Testing second-order perturbation theory for a three-term power-law potential in five dimensions

(a) A particle in five dimensions has H = −∇² + V with V = r²/10 + r/10 − 12/r (ħ²/2m = 1). E₀ is its lowest energy with angular momentum ℓ = 1. Let C be the energy through second order in P = r²/10 + r/10. First order is too high and the second-order term is negative, which suggests E₀ ≥ C. Prove or refute this.
(b) As in (a), with V = r²/10 + r/10 − 16/r and ℓ = 2.

Bounds are rounded outwards (lower ones down, upper ones up), and in the proof C is rounded towards E₀. Gaps and percentages come from the rounded numbers as printed.

(a) Writing ψ = rYf(r), with Y a spherical harmonic, makes f a radial function in 7 dimensions, with ∇²f = f″ + 6f′/r and weight r⁶.

Without P the state is φ = e^(−2r), at energy −4. Averaging over the normalized φ², ⟨rⁿ⁺¹⟩/⟨rⁿ⟩ = (n + 7)/4, so ⟨r⟩ = 7/4, ⟨r²⟩ = 7/2, ⟨r³⟩ = 63/8, ⟨r⁴⟩ = 315/16 and ⟨r⁵⟩ = 3465/64. Then the first order is ⟨r²/10 + r/10⟩ = 7/20 + 7/40 = 21/40. The correction gφ solves −∇²g + 4g′ = −r²/10 − r/10 + 21/40, and matching powers gives g = −r³/120 − 3r²/80. The second order is
  ⟨g(P − 21/40)⟩ = ⟨−r⁵/1200 − 11r⁴/2400 + r³/1600 + 63r²/3200⟩ = −231/5120 − 231/2560 + 63/12800 + 441/6400 = −63/1024
so C = −4 + 21/40 − 63/1024 = −18107/5120 < −3.5365.

For real W(r), integrating ‖f′ + Wf‖² by parts gives H = A†A + U, with A = d/dr + W and U = V + div W − W², where div W = W′ + 6W/r (it is enough to treat f that vanish near r = 0). As A†A ≥ 0, E₀ ≥ inf U, and a number lies under U if the difference can be written with no negative term. With W = kr + b + a/r, U = (1/10 − k²)r² + (1/10 − 2bk)r − 2ak − b² + 7k + (−2ab + 6b − 12)/r + (5a − a²)/r², and inf U is largest near a = 0.0421, b = 1.91 and k = 0.142. For W = 5r/32 + 15/8 + 1/(16r),
  div W = 35/32 + 45/(4r) + 5/(16r²) and W² = 25r²/1024 + 75r/128 + 905/256 + 15/(64r) + 1/(256r²)
  U = 387r²/5120 − 311r/640 − 625/256 − 63/(64r) + 79/(256r²)
  r²(U + 53/15) = 387r⁴/5120 − 311r³/640 + 4193r²/3840 − 63r/64 + 79/256 = (387/5120)(r² − 1244r/387 + 2)² + (1/160)(r − 1)² + 287r²/123840 ≥ 0
so E₀ ≥ −53/15 > −3.5334. That exceeds C, so the claim is true here.

Upper bound. The mean energy of any trial state is at least E₀. The state f = e^(−ar) has ⟨rⁿ⁺¹⟩/⟨rⁿ⟩ = (n + 7)/(2a), and kinetic energy a². So ⟨H⟩ = a² + 7/(5a²) + 7/(20a) − 4a, which has a minimum near a = 2.17, and a = 11/5 gives E₀ ≤ 121/25 + 35/121 + 7/44 − 44/5 < −3.5116.

So −3.5334 ≤ E₀ ≤ −3.5116, a gap of 0.46% of the kinetic energy (4.70). Numerically (uncertified) E₀ ≈ −3.51963. On the same scale the lower bound misses it by 0.29%, and the upper by 0.17%. C ≈ −3.53652 lies below the numerical E₀ by 0.36% of that scale.

(b) Writing ψ = r²Yf(r), with Y a spherical harmonic, makes f a radial function in 9 dimensions, with ∇²f = f″ + 8f′/r and weight r⁸.

Without P the state is φ = e^(−2r), at energy −4. Averaging over the normalized φ², ⟨rⁿ⁺¹⟩/⟨rⁿ⟩ = (n + 9)/4, so ⟨r⟩ = 9/4, ⟨r²⟩ = 45/8, ⟨r³⟩ = 495/32, ⟨r⁴⟩ = 1485/32 and ⟨r⁵⟩ = 19305/128. Then the first order is ⟨r²/10 + r/10⟩ = 9/16 + 9/40 = 63/80. The correction gφ solves −∇²g + 4g′ = −r²/10 − r/10 + 63/80, and matching powers gives g = −r³/120 − 7r²/160. The second order is
  ⟨g(P − 63/80)⟩ = ⟨−r⁵/1200 − r⁴/192 + 7r³/3200 + 441r²/12800⟩ = −1287/10240 − 495/2048 + 693/20480 + 3969/20480 = −1431/10240
so C = −4 + 63/80 − 1431/10240 < −3.3522.

For real W(r), integrating ‖f′ + Wf‖² by parts gives H = A†A + U, with A = d/dr + W and U = V + div W − W², where div W = W′ + 8W/r (it is enough to treat f that vanish near r = 0). With W = br + a, U = (1/10 − b²)r² + (1/10 − 2ab)r + 9b − a² + (8a − 16)/r, and inf U is largest near a = 2.00 and b = 0.113. For W = 3r/25 + 2,
  div W = 27/25 + 16/r and W² = 9r²/625 + 12r/25 + 4
  U = 107r²/1250 − 19r/50 − 73/25
  U + 669/200 = 107r²/1250 − 19r/50 + 17/40 = (107/1250)(r − 475/214)² + 7/2140 ≥ 0
so E₀ ≥ −669/200 = −3.345. That exceeds C, so the claim is true here.

Upper bound. Take f = φ = √r·e^(−5r/2), so that f′/φ = 1/(2r) − 5/2. Averaging over the normalized φ², ⟨rⁿ⁺¹⟩/⟨rⁿ⟩ = (n + 10)/5, so ⟨1/r²⟩ = 25/72, ⟨1/r⟩ = 5/9, ⟨r⟩ = 2 and ⟨r²⟩ = 22/5. Then
  kinetic = ⟨25/4 − 5/(2r) + 1/(4r²)⟩ = 25/4 − 25/18 + 25/288 = 475/96
  potential = ⟨r²/10 + r/10 − 16/r⟩ = 11/25 + 1/5 − 80/9 = −1856/225
and E₀ ≤ 475/96 − 1856/225 = −23767/7200 < −3.3009.

So −3.3450 ≤ E₀ ≤ −3.3009, a gap of 0.88% of the kinetic energy (5.00). Numerically (uncertified) E₀ ≈ −3.30391. On the same scale the lower bound misses it by 0.82%, and the upper by 0.060%. C ≈ −3.35225 lies below the numerical E₀ by 0.97% of that scale.